The head of the 1 ← 0 band of ³²S⁸¹Br⁺

For the ³Σ⁻ state of ³²S⁸¹Br⁺, with electron spin ignored, let ρ = r/(2.048 Å) > 0 be the scaled bond length and z = 1 − 1/ρ. At rotational quantum number J, in cm⁻¹,

H_J = 0.1754(−d²/dρ² + J(J + 1)/ρ²) + V, V = 409700z² − 559000z³ − 492000z⁴ − 1255000z⁵ + 29000000z⁶.

The constant B = 0.1754 belongs to the reduced mass 22.917 u. V was fitted to CCSD(T)/def2-TZVPP energies from 1.86 to 2.33 Å (rms error 2 cm⁻¹ about its unrounded minimum) and made to keep a single well outside that range; the rounded numbers define H_J.

Its eigenvalues are E(v, J), v = 0, 1, …. The R branch has lines R(J) = E(1, J + 1) − E(0, J). Find a J at which they stop rising and turn back, and prove it. All claims are about this model, not about experiment.

Bounds, including derived ones, are rounded outwards (lower ones down, upper ones up). Widths come from the rounded bounds, not all of which are printed.

An uncertified grid solution has rotational constants B₀ = 0.1749911 and B₁ = 0.1741686. With m = J + 1 the lines are then near 531.85 + 0.3491597m − 0.0008225m², highest at J ≈ 211.3. The centrifugal term −4Dm³, with D = 0.1754²/409700 = 7.51×10⁻⁸, moves this to 191.0, and the grid's own lines peak at J = 185. A proof needs opposite signs for

R(185) − R(184) = E(1, 186) − E(1, 185) − E(0, 185) + E(0, 184),
R(186) − R(185) = E(1, 187) − E(1, 186) − E(0, 186) + E(0, 185).

Upper bounds alone decide neither. Sharp lower bounds up to v = 1 need a rough one on v = 2. Sturm's theorem gives V ≥ 305000(z + 0.003)² − 12 on z < 1. This Kratzer potential has the exact levels 305000·1.003²·(1 − g/n²) − 12, with g = 305000/0.1754 = 1738882.55 and n = v + ½ + √(g + (J + ½)²). Hence E(2, 184) ≥ 7006.1 (n = 1334.011474), E(2, 185) ≥ 7068.5 (n = 1334.150406), E(2, 186) ≥ 7131.3 (n = 1334.290075) and E(2, 187) ≥ 7194.3 (n = 1334.430480).

At J = 186, the 2 functions ρ^(1486.7 + k) exp(−1460ρ), k = 0, 1, have Ritz values θ = 6262.403, 6765.242, rounded up. The residuals (H − θᵢ)φᵢ of the Ritz vectors have the Gram matrix

G ≈ [72.60, −6.644; −6.644, 281.5].

The distances to 7131.3 are d = 868.9, 366.1. Lehmann's lower bounds are the eigenvalues of the matrix form of Temple's formula,

θᵢδᵢⱼ − Gᵢⱼ/√(dᵢdⱼ) ≈ [6262.318, 0.012; 0.012, 6764.472],

namely E(0, 186) ≥ 6262.318 and E(1, 186) ≥ 6764.471.

The table's first two rows take their upper bounds from ρ^1486.7 to ρ^1487.7, times exp(−1460ρ), and each later row adds one power at either end. Widths of enclosures are relative to 2B = 0.3508, the spacing of lines near the band's origin. Bounds that are not printed are kept to 7 decimals. Lehmann's times leave out optimizing the Kratzer potential and the exponents.

lower bounds | width of E(0, 186) | width of E(1, 186) | R(185) − R(184) | R(186) − R(185) | time
Kratzer | 8990% | 23800% | [−116, 116] | [−116, 116] | 200 ms
Lehmann, 2 functions | 24% | 220% | [−0.9, 0.9] | [−0.9, 0.9] | 20 ms
Lehmann, 4 functions | 0.12% | 218% | [−0.8, 0.8] | [−0.8, 0.8] | 30 ms
Lehmann, 6 functions | 0.011% | 0.18% | [−0.0003, 0.0011] | [−0.0025, −0.0011] | 30 ms
Lehmann, 8 functions | 2.9×10⁻⁵% | 0.0042% | [0.000401, 0.000429] | [−0.001798, −0.001765] | 40 ms
Lehmann, 10 functions | 2.9×10⁻⁵% | 0.00011% | [0.0004155, 0.0004165] | [−0.0017810, −0.0017800] | 40 ms

Both signs are first decided with 8 functions. The last row gives

J | E(0, J) | E(1, J + 1) | R(J)
184 | [6136.3923448, 6136.3923449] | [6702.2285961, 6702.2285965] | [565.8362512, 565.8362517]
185 | [6199.2135785, 6199.2135786] | [6765.0502458, 6765.0502462] | [565.8366672, 565.8366677]
186 | [6262.3531798, 6262.3531799] | [6828.1880666, 6828.1880670] | [565.8348867, 565.8348872]

So the R branch of ³²S⁸¹Br⁺ turns back at J = 185, about 34.0 cm⁻¹ above the band's origin. The rigid estimate 211.3 is 26 lines too late, and the corrected one, 191.0, is 6 lines too late.

Gaps and ratios use the printed bounds unless stated. Intermediate decimals and uncertified values are each rounded from full precision, but the formula for the lines and both estimates of J use the printed constants.